The ground-state spin of Fe₈ as an 8-site fragment of the face-centred cubic lattice

All 8 sites are Fe³⁺ (s = 5/2). H = Σ J Sᵢ·Sⱼ over 13 bonds (model values, cm⁻¹):
J = 30 on 2–4, 2–5, 3–4, 3–5, 3–7, 4–6, 4–7, 5–7, 6–8
J = 10 on 1–4, 2–6, 4–5, 5–6
Without diagonalizing, which total spin from 0 to 20 has the least energy E(S)? M is the total Sᶻ.

Bounds are rounded outwards (lower ones down, upper ones up). Differences and the percentage come from the printed bounds.

Lieb–Mattis fails on the loop 2–4–5–2, with its 3 antiferromagnetic bonds. A best collinear state turns 4, 5, 8 down and frustrates 2–6, 3–7, 4–5, for an energy −1937.5 + 2×312.5 = −1312.5 and |M| = 5.

S(A) sums the spins on the sites A, and a ⊗ b → c gives the sizes of two spins and of their sum. In a coupled state Sᵢ acts as gᵢS(A) (projection theorem), with g = 1 at first. Joining A to B adds the energy K times the product S(A)·S(B), where K = Σ J gᵢgⱼ over the bonds between them:
  Align S(2,3,7) to 15/2: g = 1/3, inner bonds 30×6.25 = 187.5.
  Align S(4,8) to 5: g = 1/2.
  S(2,3,7) with S₅, 15/2 ⊗ 5/2 → 5: product (30 − 63.75 − 8.75)/2 = −21.25, K = 3×30×(1/3) = 30, energy −637.5; g scales by (63.75 − 21.25)/30 = 17/12 and −5/12.
  S(2,3,5,7) with S₆, 5 ⊗ 5/2 → 15/2: product (63.75 − 30 − 8.75)/2 = 12.5, K = 10×(17/36) + 10×(−5/12) = 5/9, energy 125/18; g scales by (30 + 12.5)/63.75 = 2/3 and 1/3.
  S(2,3,5,6,7) with S(4,8), 15/2 ⊗ 5 → 5/2: product (8.75 − 63.75 − 30)/2 = −42.5, K = 3×30×(17/54)×(1/2) + 10×(−5/18)×(1/2) + 2×30×(1/3)×(1/2) = 205/9, energy −17425/18; g scales by (63.75 − 42.5)/8.75 = 17/7 and −10/7.
  S₁ with S(2…8), 5/2 ⊗ 5/2 → 5: product (30 − 8.75 − 8.75)/2 = 6.25, K = 10×(−5/7) = −50/7, energy −625/14.
So min E ≤ 187.5 − 637.5 + 125/18 − 17425/18 − 625/14 < −1455.7, with S = 5. A matrix-product state certifies E(5) ≤ −1489.1. Any sector with a lower bound above that is out.

Split H − 110M into solvable pieces, whose minima add up to a lower bound. M′ is a piece's own M:
  10 S₂·S₅ − 20M′ is least at 5/2 ⊗ 5/2 → 1: 10×(−7.75) − 20×1 = −97.5
  30 S₆·S₈ − 105M′ is least at 5/2 ⊗ 5/2 → 3: 30×(−2.75) − 105×3 = −397.5
  10 S₄·S(1,2) − 45M′ is least at 5/2 ⊗ 5 → 7/2: 10×(−11.5) − 45×(7/2) = −272.5
  10 S₄·S(3,6) is least at 5/2 ⊗ 5 → 5/2: 10×(−15) = −150; likewise S₄·S(6,7)
  5 S(3,4,7)² − 25M′ is least at spin 3/2: 5×3.75 − 25×(3/2) = −18.75
  10 S(3,5,7)² − 50M′ is least at spin 3/2: 10×3.75 − 50×(3/2) = −37.5
  5 S(2,4,5,6)² − 5M′ is least at spin 0: 5×0 − 5×0 = 0
  10 S(4,5)·S(2,3,7) − 35M′ is least at 5 ⊗ 15/2 → 5/2: 10×(−42.5) − 35×(5/2) = −512.5
Bonds in several pieces get their full J: 3×10 = 30 on 2–4, 2–5, 3–4, 4–6; 20 + 10 = 30 on 3–5, 3–7 (and bonds equivalent by symmetry). The pieces' fields total 45 on 1; 45 + 35 + 20 + 5 = 105 on 2; 50 + 35 + 25 = 110 on 3, 7; 45 + 35 + 25 + 5 = 110 on 4; 50 + 35 + 20 + 5 = 110 on 5; 105 + 5 = 110 on 6; 105 on 8. The field missing on single spins costs at most 65×(5/2) + 2×5×(5/2) = 187.5. Subtract the squares' s(s+1) terms, 568.75. The sum is −97.5 − 397.5 − 272.5 − 2×150 − 18.75 − 37.5 − 512.5 − 187.5 − 568.75 = −2392.5, so at M = S, E(S) ≥ −2392.5 + 110S. That reaches −1489.1 at S ≈ 8.21, and excludes S ≥ 9.

A moment bound minimizes ⟨H⟩ requiring only ⟨O†O⟩ ≥ 0 for spin polynomials O of a given degree (at degree 3, scalars and vectors on connected sites), and that S² acts as S(S+1) in the moments used. Optimality adds two facts about a sector's lowest state: ⟨[H, Sᵢ·Sⱼ×Sₖ]⟩ = 0, and ⟨[O, [H, O]]⟩ ≥ 0 for O = Σ c Sᵢ·Sⱼ. Certified bounds on E(S) (costs are for S = 5), with a dash where one wasn't run:
S | multiplets | degree 1 (22 moments, <0.1 s) ≥ | degree 2 (296, <0.1 s) ≥ | + optimality (296, 0.2 s) ≥ | + degree 3 (1272, 2 s) ≥ | trial ≤
0 | 2666 | −1662.6 | −1377.3 | – | – | –
1 | 7700 | −1690.9 | −1399.8 | – | – | –
2 | 11,900 | −1724.7 | −1427.2 | – | – | –
3 | 14,875 | −1763.6 | −1459.3 | – | – | –
4 | 16,429 | −1806.3 | −1488.8 | −1488.4 | −1487.4 | −1487.3
5 | 16,576 | −1834.7 | −1490.4 | −1490.1 | −1489.2 | −1489.1
6 | 15,520 | −1816.8 | −1457.1 | −1456.2 | −1453.8 | −1453.5
7 | 13,600 | −1771.3 | −1407.4 | – | – | –
8 | 11,200 | −1711.7 | −1337.1 | – | – | –
The spins not listed are already excluded.

Degree 1 removes none; degree 2 removes S = 0 to 4, 6, 7 and 8. E(5) is enclosed to 0.1 cm⁻¹ (0.0067% of 1489.1). So the ground state has S = 5, as the collinear state suggests. The lowest level of another spin lies between −1487.4 + 1489.1 = 1.7 and −1487.3 + 1489.2 = 1.9 cm⁻¹ higher.

Uncertified mean ⟨Sᶻᵢ⟩ at M = S = 5 in the last relaxation (trial state in brackets): 2.44 (2.44) on {1}, 2.18 (2.18) on {2}, 2.16 (2.16) on {3,7}, −2.00 (−2.00) on {4}, −1.96 (−1.96) on {5}, 1.89 (1.89) on {6}, −1.86 (−1.87) on {8}. Over all sites they add up to M, apart from rounding.